Three particles on a line with contact forces, of masses 3, 1 and ∞

In the 1D continuum (ħ = 1), three particles with masses 3, 1 and ∞ have
H = p₁²/6 + p₂²/2 − 2δ(x₁₂) − 3δ(x₁₃) − 6δ(x₂₃).
E is the bottom of the spectrum, with particle 3 fixed. Here xᵢⱼ = xᵢ − xⱼ.

Final and intermediate bounds are rounded outwards (lower ones down, upper ones up). Percentage gaps come from the printed bounds.

1. Pairs. If the momentum k is conjugate to a separation x, the lowest level of ak² − gδ(x) is −g²/(4a). A sum of such terms is at least the sum of their minima, and repulsions can be dropped. If each particle splits its kinetic energy equally among its pairs, they get a = 1/3, 1/12, 1/4, and E ≥ −(4/(1/3) + 9/(1/12) + 36/(1/4))/4 = −66.

2. Better shares. Each of these momenta is conjugate to its pair's separation, and is squared using p₃ as a name for −p₁ − p₂:
k₁₂ = p₁/3 − 2p₂/3, k₁₂² = p₁²/3 + 2p₂²/3 − 2p₃²/9
k₁₃ = 0.9p₁ − p₃/10, k₁₃² = 0.9p₁² − 0.09p₂² + p₃²/10
k₂₃ = 0.95p₂ − p₃/20, k₂₃² = −0.0475p₁² + 0.95p₂² + p₃²/20
The kinetic energy is at least 0.162k₁₂² + 0.147k₁₃² + 0.426k₂₃², term by term:
p₁²: (1/3)·0.162 + 0.9·0.147 − 0.0475·0.426 ≤ 1/6
p₂²: (2/3)·0.162 − 0.09·0.147 + 0.95·0.426 ≤ 1/2
p₃²: −(2/9)·0.162 + 0.1·0.147 + 0.05·0.426 = 0
So E ≥ −(4/0.162 + 9/0.147 + 36/0.426)/4 ≥ −42.61.

3. Local energy. The kinks of ψ = exp(−(3/2)(|x₁₂| + 6|x₁₃| + 4|x₂₃|)) cancel every δ. With the particles in a given order, ψ decays along each gap at a rate that sums the coefficients across it. Let Q = Σ (change of rate at a particle)²/(its mass). With rates in units of 3/2, Hψ/ψ = −(9/8)Q. Up to symmetry the orders are
123: rates 7, 10; Q = 7²/3 + 3² = 76/3
132: rates 7, 5; Q = 7²/3 + 5² = 124/3
213: rates 5, 10; Q = 5² + 5²/3 = 100/3
By Barta's inequality the worst order, 132, gives E ≥ −(9/8)·(124/3) = −46.5.

4. The same ψ as a trial state. An order's weight is its relative multiplicity (1 unless marked) over the product of its rates:
Σ weights = 1/70 + 1/35 + 1/50 = 11/175 ≤ 0.062858,
Σ weights·Q = (76/3)/70 + (124/3)/35 + (100/3)/50 = 232/105 ≥ 2.2095,
so E ≤ −(9/8)·2.2095/0.062858 ≤ −39.54.

Result: −42.61 ≤ E ≤ −39.54. Relative to the trial state's total binding, 39.54, the gaps are 66.9% (equal shares), 7.8% (tuned shares) and 17.6% (local energy). Orders equivalent to 132 hold 45.5% of ψ².

The same argument bounds each pair of fragments. Their largest Q add up to one of these values, each shown for one split:
23 and 1: 4² = 16
13 and 2: 6²/3 = 12
12 and 3: 1²/3 + 1² = 4/3
So the break-up threshold is at least −(9/8)·16 = −18, and the cluster is bound by at least 21.54.

Second case. Three particles with masses 3, 1 and ∞ have
H = p₁²/6 + p₂²/2 − 2δ(x₁₂) − 3δ(x₁₃) − 4δ(x₂₃).

1. Pairs. If each particle splits its kinetic energy equally among its pairs, they get a = 1/3, 1/12, 1/4, and E ≥ −(4/(1/3) + 9/(1/12) + 16/(1/4))/4 = −46.

2. Better shares. Each of these momenta is conjugate to its pair's separation, and is squared using p₃ as a name for −p₁ − p₂:
k₁₂ = p₁/5 − 0.8p₂, k₁₂² = p₁²/5 + 0.8p₂² − 0.16p₃²
k₁₃ = 0.9p₁ − p₃/10, k₁₃² = 0.9p₁² − 0.09p₂² + p₃²/10
k₂₃ = 0.95p₂ − p₃/20, k₂₃² = −0.0475p₁² + 0.95p₂² + p₃²/20
The kinetic energy is at least 0.212k₁₂² + 0.157k₁₃² + 0.362k₂₃², term by term:
p₁²: 0.2·0.212 + 0.9·0.157 − 0.0475·0.362 ≤ 1/6
p₂²: 0.8·0.212 − 0.09·0.157 + 0.95·0.362 ≤ 1/2
p₃²: −0.16·0.212 + 0.1·0.157 + 0.05·0.362 ≤ 0
So E ≥ −(4/0.212 + 9/0.157 + 16/0.362)/4 ≥ −30.10.

3. Local energy. The kinks of ψ = exp(−(1/2)(3|x₁₂| + 18|x₁₃| + 8|x₂₃|)) cancel every δ. With rates in units of 1/2, Hψ/ψ = −(1/8)Q. Up to symmetry the orders are
123: rates 21, 26; Q = 21²/3 + 5² = 172
132: rates 21, 11; Q = 21²/3 + 11² = 268
213: rates 11, 26; Q = 11² + 15²/3 = 196
By Barta's inequality the worst order, 132, gives E ≥ −(1/8)·268 = −33.5.

4. The same ψ as a trial state.
Σ weights = 1/546 + 1/231 + 1/286 = 29/3003 ≤ 0.0096571,
Σ weights·Q = 172/546 + 268/231 + 196/286 = 6488/3003 ≥ 2.1605,
so E ≤ −(1/8)·2.1605/0.0096571 ≤ −27.96.

Result: −30.10 ≤ E ≤ −27.96. Relative to the trial state's total binding, 27.96, the gaps are 64.5% (equal shares), 7.7% (tuned shares) and 19.8% (local energy). Orders equivalent to 132 hold 44.8% of ψ².

The same argument bounds each pair of fragments. Their largest Q add up to one of these values, each shown for one split:
23 and 1: 8² = 64
13 and 2: 18²/3 = 108
12 and 3: 3²/3 + 3² = 12
So the break-up threshold is at least −(1/8)·108 = −13.5, and the cluster is bound by at least 14.46.

Third case. Three particles with masses 3, 1 and ∞ have
H = p₁²/6 + p₂²/2 − δ(x₁₂) − 6δ(x₁₃) − 4δ(x₂₃).

1. Pairs. If each particle splits its kinetic energy equally among its pairs, they get a = 1/3, 1/12, 1/4, and E ≥ −(1/(1/3) + 36/(1/12) + 16/(1/4))/4 = −124.75.

2. Better shares. Each of these momenta is conjugate to its pair's separation, and is squared using p₃ as a name for −p₁ − p₂:
k₁₂ = 0.07p₁ − 0.93p₂, k₁₂² = 0.07p₁² + 0.93p₂² − 0.0651p₃²
k₁₃ = p₁, k₁₃² = p₁²
k₂₃ = 0.98p₂ − p₃/50, k₂₃² = −0.0196p₁² + 0.98p₂² + p₃²/50
The kinetic energy is at least 0.122k₁₂² + 0.165k₁₃² + 0.394k₂₃², term by term:
p₁²: 0.07·0.122 + 0.165 − 0.0196·0.394 ≤ 1/6
p₂²: 0.93·0.122 + 0.98·0.394 ≤ 1/2
p₃²: −0.0651·0.122 + 0.02·0.394 ≤ 0
So E ≥ −(1/0.122 + 36/0.165 + 16/0.394)/4 ≥ −66.75.

3. Local energy. The kinks of ψ = exp(−(1/4)(3|x₁₂| + 72|x₁₃| + 16|x₂₃|)) cancel every δ. With rates in units of 1/4, Hψ/ψ = −(1/32)Q. Up to symmetry the orders are
123: rates 75, 88; Q = 75²/3 + 13² = 2044
132: rates 75, 19; Q = 75²/3 + 19² = 2236
213: rates 19, 88; Q = 19² + 69²/3 = 1948
By Barta's inequality the worst order, 132, gives E ≥ −(1/32)·2236 = −559/8 ≥ −69.88.

4. The same ψ as a trial state.
Σ weights = 1/6600 + 1/1425 + 1/1672 = 91/62700 ≤ 0.0014514,
Σ weights·Q = 2044/6600 + 2236/1425 + 1948/1672 ≥ 3.0438,
so E ≤ −(1/32)·3.0438/0.0014514 ≤ −65.53.

Result: −66.75 ≤ E ≤ −65.53. Relative to the trial state's total binding, 65.53, the gaps are 90.4% (equal shares), 1.9% (tuned shares) and 6.6% (local energy). Orders equivalent to 132 hold 48.4% of ψ².

The same argument bounds each pair of fragments. Their largest Q add up to one of these values, each shown for one split:
23 and 1: 16² = 256
13 and 2: 72²/3 = 1728
12 and 3: 3²/3 + 3² = 12
So the break-up threshold is at least −(1/32)·1728 = −54, and the cluster is bound by at least 11.53.